Is there a gap in a qubit chain with the moves 0010 ↔ 1000 and 1010 ↔ 1100?

Each site of an infinite chain has the states |0⟩, |1⟩, and H = Σhᵢ, where hᵢ acts on 4 consecutive sites as P₁ + P₂ + P₃, with orthogonal projectors on
P₁: |0010⟩ − 2|1000⟩
P₂: |1010⟩ − 3|1100⟩
P₃: |1101⟩
Bound Δ, the infimum of the positive spectrum over all finite defects and domain walls between zero-energy states.

All bounds are rounded outwards (lower ones down, upper ones up). The percentage width comes from the printed bounds.

The moves conserve the count N(1). Up to period 3, the repeating patterns on which no term acts are 0 and 1.

Upper bounds. H maps a finite defect in such patterns only to other shapes and positions of it, and any positive level among these is at least Δ (z is the Bloch phase per step, tried at ±1). A search of hundreds of defects for low levels gave these examples:
- …111 00110 111… and …111 010110 111… form a closed class, which stays in place. On it 10H = [[19,−3], [−3,21]]. Here the lowest level is (20 − √10)/10 ≤ 1.684.
- …111 00 111… and …111 010 111… form a closed class, which stays in place. On it 10H = [[9,−3], [−3,11]]. Here the lowest level is (10 − √10)/10 ≤ 0.6838.
- …000 1 000… only hops, in steps of 2. On it 5H = 5 − 2z − 2z⁻¹. At z = 1 this is 1/5.
- …000 101010 111… reaches more than 1000 shapes. Keeping 3, 10, 40, 200, 1000 of them, always adding the narrowest neighbour (widths up to 6, 8, 10, 16, 26), and minimizing ⟨H²⟩/⟨H⟩, which ignores zero modes, gives Δ ≤ 1.01, 0.427, 0.224, 0.0173, 0.00637.

On 5 sites, h₁+h₂ splits the strings on which it acts into connected classes:
00010 01000 (and 4 more with this spectrum): [[1,−2], [−2,4]]/5, eigenvalues 0, 1
01101 (and 2 more with this spectrum): 1
10010 10100 11000: [[2,0,−4], [0,1,−3], [−4,−3,17]]/10, characteristic polynomial x(25x² − 50x + 7), eigenvalues 0, (5 − 3√2)/5, (5 + 3√2)/5
11010 11100: [[11,−3], [−3,9]]/10, characteristic polynomial 10x² − 20x + 9, eigenvalues (10 − √10)/10, (10 + √10)/10

On 7 sites, h₁+h₂+h₃+h₄ has these lowest classes:
0001010 0001100 0100010 0100100 0101000 0110000 (and 1 more with this spectrum): [[3,−3,−4,0,0,0], [−3,9,0,0,0,0], [−4,0,10,0,−4,0], [0,0,0,2,0,−4], [0,0,−4,0,9,−3], [0,0,0,−4,−3,17]]/10, characteristic polynomial x(5x − 3)(x − 1)(5x − 7)(50x² − 100x + 9), eigenvalues 0, (10 − √82)/10, 3/5, 1, 7/5, …
0010010 0010100 0011000 1000010 1000100 1001000 1010000 1100000: [[4,0,−4,−4,0,0,0,0], [0,3,−3,0,−4,0,0,0], [−4,−3,17,0,0,0,0,0], [−4,0,0,10,0,−4,0,0], [0,−4,0,0,10,0,−4,0], [0,0,0,−4,0,10,0,−4], [0,0,0,0,−4,0,9,−3], [0,0,0,0,0,−4,−3,17]]/10, eigenvalues 0, 0.119, 0.546, 0.720, 1.28, …
0101010 0101100 0110010 0110100 0111000 (and 1 more with this spectrum): [[2,−3,−3,0,0], [−3,9,0,0,0], [−3,0,11,0,−4], [0,0,0,11,−3], [0,0,−4,−3,17]]/10, characteristic polynomial (x − 1)(5000x⁴ − 20000x³ + 24950x² − 9900x + 81), eigenvalues 0.00836, 0.837, 1, 1.16, …
the 9 strings connected to 1001010: eigenvalues 0.00706, 0.0795, 0.211, 0.950, …

Lower bounds. Let εₘ be the least nonzero level of m consecutive terms with open ends. Terms more than 3 apart commute, so their products are ≥ 0, and ‖h‖ ≤ 1. Squaring the block and adding its translates, as Knabe did, then gives Δ ≥ (mεₘ − 3²)/(m − 3), which no length below makes positive. More flexibly, a semidefinite program makes Σᵢⱼhᵢhⱼ/(m − |i − j|) − γΣhᵢ/m + Y⊗1 − 1⊗Y ≥ 0 on the block, where Y acts on the excited states of m − 1 terms, within each class of strings that they connect. Over all translates Y cancels and only distant products are missing, so H² ≥ γH and Δ ≥ γ.
m | largest matrix | εₘ ≥ | in the class of | unknowns in Y | γ | seconds
4 | 9 | 0.00706 | 1001010 | 62 | fails (≈ −0.19) | 0.08
5 | 19 | 0.00685 | 00101010 | 210 | fails (≈ −0.086) | 0.2
6 | 29 | 0.00579 | 001001010 | 738 | fails (≈ −0.0026) | 0.5
7 | 62 | 0.00579 | 0001001010 | 2370 | 0.00447 | 8
8 | 103 | 0.00550 | 00001001010 | 8182 | 0.00495 | 138
9 | 207 | 0.00550 | 000001001010 | – | not run | 0.5

What mattered at m = 7. Each version of that inequality is limited by a worst block state (uncertified), whose products at distance 0, 1, … add up to about the best γ, in units of its energy. With Y = 0 it has 22, 25, 25, 22, 6, ≈0, ≈0% of its energy on successive terms (averaged over degenerate states), whereas Y forces equal shares.
version | % of its energy in the leading parts of h | products by distance | γ
Y = 0 | P₁: 46, P₂: 29, P₃: 25 | 1.000, −0.626, −0.087, −0.679, ≈0, ≈0, ≈0 | none
no products beyond distance 3 | P₁: 61, P₂: 28, P₃: 11 | 1.000, −0.476, −0.359, −0.208 | none
full | P₁: 44, P₂: 33, P₃: 23 | 1.0000, −0.6105, −0.0385, −0.3476, 0.0009, 0.0001, 0.0001 | 0.00447

So 0.00495 ≤ Δ ≤ 0.00637, a width of 22% of the upper bound.